Kerr modes with frequency doubling on a triangle

The a are boson annihilation operators, with no limit on the numbers n = a†a. Enclose the lowest eigenvalue E₀ of
  (a) H = 4a₁†a₁ + 4a₂†a₂ + 4a₃†a₃ + a₁†²a₁² + a₂†²a₂² + a₃†²a₃² − (12a₁ + 12a₂ + 12a₃ + a₂†²a₁ + a₃†²a₁ + a₃†²a₂ + h.c.)
  (b) H = 6a₁†a₁ + 6a₂†a₂ + 6a₃†a₃ + a₁†²a₁² + 2a₂†²a₂² + 2a₃†²a₃² − (6a₁ + 8a₂ + 8a₃ + a₂†²a₁ + a₃†²a₁ + 3a₃†²a₂ + h.c.)
  (c) H = a₁†a₁ + a₁†²a₁² + 3a₂†²a₂² + 3a₃†²a₃² − (8a₁ + 8a₂ + 8a₃ + 4a₂†²a₁ + 4a₃†²a₁ + 3a₃†²a₂ + h.c.)
  (d) H = 4a₁†a₁ + 4a₂†a₂ + 4a₃†a₃ + 3a₁†²a₁² + 3a₂†²a₂² + 3a₃†²a₃² − (12a₁ + 12a₂ + 12a₃ + 4a₂†²a₁ + 4a₃†²a₁ + 4a₃†²a₂ + h.c.)

Bounds are rounded outwards (lower ones down, upper ones up). Percentages come from the rounded numbers as printed.

(a) With |A|² = A†A, put each term that changes the n's into a square:
  (1/2)|2a₁ − a₂²|² = 2a₁†a₁ + (1/2)a₂†²a₂² − (a₂†²a₁ + h.c.)
  (1/3)|3a₁ − a₃²|² = 3a₁†a₁ + (1/3)a₃†²a₃² − (a₃†²a₁ + h.c.)
  (1/2)|2a₂ − a₃²|² = 2a₂†a₂ + (1/2)a₃†²a₃² − (a₃†²a₂ + h.c.)
  6|−2 + a₁|² = 24 + 6a₁†a₁ − (12a₁ + h.c.)
  6|−2 + a₂|² = 24 + 6a₂†a₂ − (12a₂ + h.c.)
  (4/7)|−7 + 3a₃|² = 28 + (36/7)a₃†a₃ − (12a₃ + h.c.)
Since a†²a² = n(n − 1), what is left is −76 and a function of each whole number n:
  n₁(n₁ − 1) − 7n₁ ≥ −16, at n₁ = 4
  (1/2)n₂(n₂ − 1) − 4n₂ ≥ −10, at n₂ = 4
  (1/6)n₃(n₃ − 1) − (8/7)n₃ ≥ −18/7, at n₃ = 4
The squares are nonnegative, so adding all this gives E₀ ≥ −732/7 ≥ −104.5715.

For an upper bound, take coherent states with α = (2, 2, 2), which replace each a and a† by its α. Then ⟨H⟩ = 4·4 + 4·4 + 4·4 + 16 + 16 + 16 − 24·2 − 24·2 − 24·2 − 2·8 − 2·8 − 2·8 = −96.

Hence −104.5715 ≤ E₀ ≤ −96, a gap of 8.9% of the trial energy's depth below the vacuum (at 0).

(b) Take
  (1/6)|3a₁ − 2a₂²|² = (3/2)a₁†a₁ + (2/3)a₂†²a₂² − (a₂†²a₁ + h.c.)
  (1/2)|2a₁ − a₃²|² = 2a₁†a₁ + (1/2)a₃†²a₃² − (a₃†²a₁ + h.c.)
  (3/2)|2a₂ − a₃²|² = 6a₂†a₂ + (3/2)a₃†²a₃² − (3a₃†²a₂ + h.c.)
  (1/2)|−4 + 3a₁|² = 8 + (9/2)a₁†a₁ − (6a₁ + h.c.)
  (4/3)|−3 + 2a₂|² = 12 + (16/3)a₂†a₂ − (8a₂ + h.c.)
  (2/3)|−4 + 3a₃|² = 32/3 + 6a₃†a₃ − (8a₃ + h.c.)
What is left is −92/3 and
  n₁(n₁ − 1) − 2n₁ ≥ −2, at n₁ = 1
  (4/3)n₂(n₂ − 1) − (16/3)n₂ ≥ −8, at n₂ = 2
  nothing on site 3
So E₀ ≥ −122/3 ≥ −40.6667.

For an upper bound, take coherent states with α = (1.2, 1.4, 1.6). Then ⟨H⟩ = 6·1.44 + 6·1.96 + 6·2.56 + 2.0736 + 2·3.8416 + 2·6.5536 − 12·1.2 − 16·1.4 − 16·1.6 − 2·2.352 − 2·3.072 − 6·3.584 = −36.128.

Hence −40.6667 ≤ E₀ ≤ −36.128, a gap of 13% of the trial energy's depth below the vacuum (at 0). Numerically (uncertified) E₀ ≈ −36.7570, so the lower bound has 86% of the slack.

(c) Take
  2|2a₁ − a₂²|² = 8a₁†a₁ + 2a₂†²a₂² − (4a₂†²a₁ + h.c.)
  (4/3)|3a₁ − a₃²|² = 12a₁†a₁ + (4/3)a₃†²a₃² − (4a₃†²a₁ + h.c.)
  (3/2)|2a₂ − a₃²|² = 6a₂†a₂ + (3/2)a₃†²a₃² − (3a₃†²a₂ + h.c.)
  (8/3)|−3 + a₁|² = 24 + (8/3)a₁†a₁ − (8a₁ + h.c.)
  4|−2 + a₂|² = 16 + 4a₂†a₂ − (8a₂ + h.c.)
  (8/3)|−3 + a₃|² = 24 + (8/3)a₃†a₃ − (8a₃ + h.c.)
What is left is −64 and
  n₁(n₁ − 1) − (65/3)n₁ ≥ −385/3, at n₁ = 11
  n₂(n₂ − 1) − 10n₂ ≥ −30, at n₂ = 5
  (1/6)n₃(n₃ − 1) − (8/3)n₃ ≥ −12, at n₃ = 8
So E₀ ≥ −703/3 ≥ −234.3334.

For an upper bound, take coherent states with α = (3, 2.5, 2.5). Then ⟨H⟩ = 9 + 81 + 3·39.0625 + 3·39.0625 − 16·3 − 16·2.5 − 16·2.5 − 8·18.75 − 8·18.75 − 6·15.625 = −197.375.

Hence −234.3334 ≤ E₀ ≤ −197.375, a gap of 19% of the trial energy's depth below the vacuum (at 0).

(d) Take
  2|2a₁ − a₂²|² = 8a₁†a₁ + 2a₂†²a₂² − (4a₂†²a₁ + h.c.)
  (4/3)|3a₁ − a₃²|² = 12a₁†a₁ + (4/3)a₃†²a₃² − (4a₃†²a₁ + h.c.)
  (4/3)|3a₂ − a₃²|² = 12a₂†a₂ + (4/3)a₃†²a₃² − (4a₃†²a₂ + h.c.)
  6|−2 + a₁|² = 24 + 6a₁†a₁ − (12a₁ + h.c.)
  (6/5)|−5 + 2a₂|² = 30 + (24/5)a₂†a₂ − (12a₂ + h.c.)
  6|−2 + a₃|² = 24 + 6a₃†a₃ − (12a₃ + h.c.)
What is left is −78 and
  3n₁(n₁ − 1) − 22n₁ ≥ −52, at n₁ = 4
  n₂(n₂ − 1) − (64/5)n₂ ≥ −238/5, at n₂ = 7
  (1/3)n₃(n₃ − 1) − 2n₃ ≥ −4, at n₃ = 3
So E₀ ≥ −908/5 = −181.6.

For an upper bound, take coherent states with α = (2, 2.2, 2.4). Then ⟨H⟩ = 4·4 + 4·4.84 + 4·5.76 + 3·16 + 3·23.4256 + 3·33.1776 − 24·2 − 24·2.2 − 24·2.4 − 8·9.68 − 8·11.52 − 8·12.672 = −153.1664.

Hence −181.6 ≤ E₀ ≤ −153.1664, a gap of 19% of the trial energy's depth below the vacuum (at 0).